Testing the harmonic approximation for a sech-type well on the line

(a) A particle on the line has H = −d²/dx² + V with V = −8 sech⁴x (ħ²/2m = 1). E₀ is its lowest energy. Let C be the estimate of E₀ from the harmonic approximation at the minimum of V. Prove or refute the claim E₀ ≥ C.
(b) As in (a), with V = −12 sech⁴x.
(c) As in (a), with V = −60 sech⁴x.

Bounds are rounded outwards (lower ones down, upper ones up), and in the proof C is rounded towards E₀. Gaps and percentages come from the rounded numbers as printed.

(a) The ground state has no node, so work among even states. Put y = sech²x ∈ (0, 1], so that y′ = −2y tanh x, tanh²x = 1 − y and V = −8y².

V is least at x = 0, where V ≈ −8 + 16x², a 1-dimensional oscillator. So C = −8 + 4 = −4.

The state ψ = (sech x)^a has ⟨yⁿ⁺¹⟩/⟨yⁿ⟩ = 2(a + n)/(2a + 2n + 1), and kinetic energy a²/(2a + 1). So ⟨H⟩ = a²/(2a + 1) − 32a(a + 1)/((2a + 1)(2a + 3)), which has a minimum near a = 2.88, and a = 3 gives E₀ ≤ 9/7 − 128/21 = −101/21 < −4.809. That is less than C, so the claim is false.

A valid lower bound. For real W(x), integrating ‖ψ′ + Wψ‖² by parts gives H = A†A + U, with A = d/dx + W and U = V + W′ − W². As A†A ≥ 0, E₀ ≥ inf U, and a number lies under U if the difference can be written with no negative term. With W = ay tanh x, U = −2ay + (−a² + 3a − 8)y² + a²y³, and inf U is largest near a = 2.89. For W = 3y tanh x,
  W′ = 9y² − 6y and W² = 9y² − 9y³
  U = −6y − 8y² + 9y³
  U + 43/8 = 43/8 − 6y − 8y² + 9y³ = 9y(y − 5/6)² + 7(y − 7/8)² + 1/64 ≥ 0
so E₀ ≥ −43/8 = −5.375.

So −5.375 ≤ E₀ ≤ −4.809, a gap of 18% of the zero-point energy (3.18). Numerically (uncertified) E₀ ≈ −4.8172. On the same scale the lower bound misses it by 18%, and the upper by 0.26%. C = −4 lies above the numerical E₀ by 26% of that scale.

(b) Put y = sech²x ∈ (0, 1], so that y′ = −2y tanh x, tanh²x = 1 − y and V = −12y².

V is least at x = 0, where V ≈ −12 + 24x², a 1-dimensional oscillator. So C = −12 + √24 = 2√6 − 12 > −7.102.

The state ψ = (sech x)^a has ⟨yⁿ⁺¹⟩/⟨yⁿ⟩ = 2(a + n)/(2a + 2n + 1), and kinetic energy a²/(2a + 1). So ⟨H⟩ = a²/(2a + 1) − 48a(a + 1)/((2a + 1)(2a + 3)), which has a minimum near a = 3.75, and a = 4 gives E₀ ≤ 16/9 − 320/33 = −784/99 < −7.919. That is less than C, so the claim is false.

A valid lower bound. With W = (a + by) tanh x, U = −a² + (a² − 2ab + a − 2b)y + (2ab − b² + 3b − 12)y² + b²y³, and inf U is largest near a = 2.82 and b = 1.24. For W = (45/16 + 5y/4) tanh x,
  W′ = 5y/16 + 15y²/4 and W² = 2025/256 − 225y/256 − 175y²/32 − 25y³/16
  U = −2025/256 + 305y/256 − 89y²/32 + 25y³/16
  U + 1591/200 = 287/6400 + 305y/256 − 89y²/32 + 25y³/16 = (y − 9/10)²(1/32 + 25y/16) + (5/256 − 23y/1280) ≥ 0
so E₀ ≥ −1591/200 = −7.955.

So −7.955 ≤ E₀ ≤ −7.919, a gap of 0.88% of the zero-point energy (4.07). Numerically (uncertified) E₀ ≈ −7.9310. On the same scale the lower bound misses it by 0.59%, and the upper by 0.29%. C ≈ −7.1010 lies above the numerical E₀ by 20% of that scale.

(c) Put y = sech²x ∈ (0, 1], so that y′ = −2y tanh x, tanh²x = 1 − y and V = −60y².

V is least at x = 0, where V ≈ −60 + 120x², a 1-dimensional oscillator. So C = −60 + √120 = 2√30 − 60 > −49.046.

The state ψ = (sech x)^a has ⟨yⁿ⁺¹⟩/⟨yⁿ⟩ = 2(a + n)/(2a + 2n + 1), and kinetic energy a²/(2a + 1). So ⟨H⟩ = a²/(2a + 1) − 240a(a + 1)/((2a + 1)(2a + 3)), which has a minimum near a = 9.74, and a = 10 gives E₀ ≤ 100/21 − 8800/161 = −24100/483 < −49.896. That is less than C, so the claim is false.

A valid lower bound. With W = (a + by) tanh x, U = −a² + (a² − 2ab + a − 2b)y + (2ab − b² + 3b − 60)y² + b²y³, and inf U is largest near a = 7.07 and b = 3.02. For W = (106/15 + 3y) tanh x,
  W′ = 16y/15 + 9y² and W² = 11236/225 − 1696y/225 − 167y²/5 − 9y³
  U = −11236/225 + 1936y/225 − 88y²/5 + 9y³
  U + 11236/225 = 1936y/225 − 88y²/5 + 9y³ = 9y(y − 44/45)² ≥ 0
so E₀ ≥ −11236/225 > −49.938.

So −49.938 ≤ E₀ ≤ −49.896, a gap of 0.42% of the zero-point energy (10.1). Numerically (uncertified) E₀ ≈ −49.9029. On the same scale the lower bound misses it by 0.35%, and the upper by 0.068%. C ≈ −49.0455 lies above the numerical E₀ by 8.5% of that scale.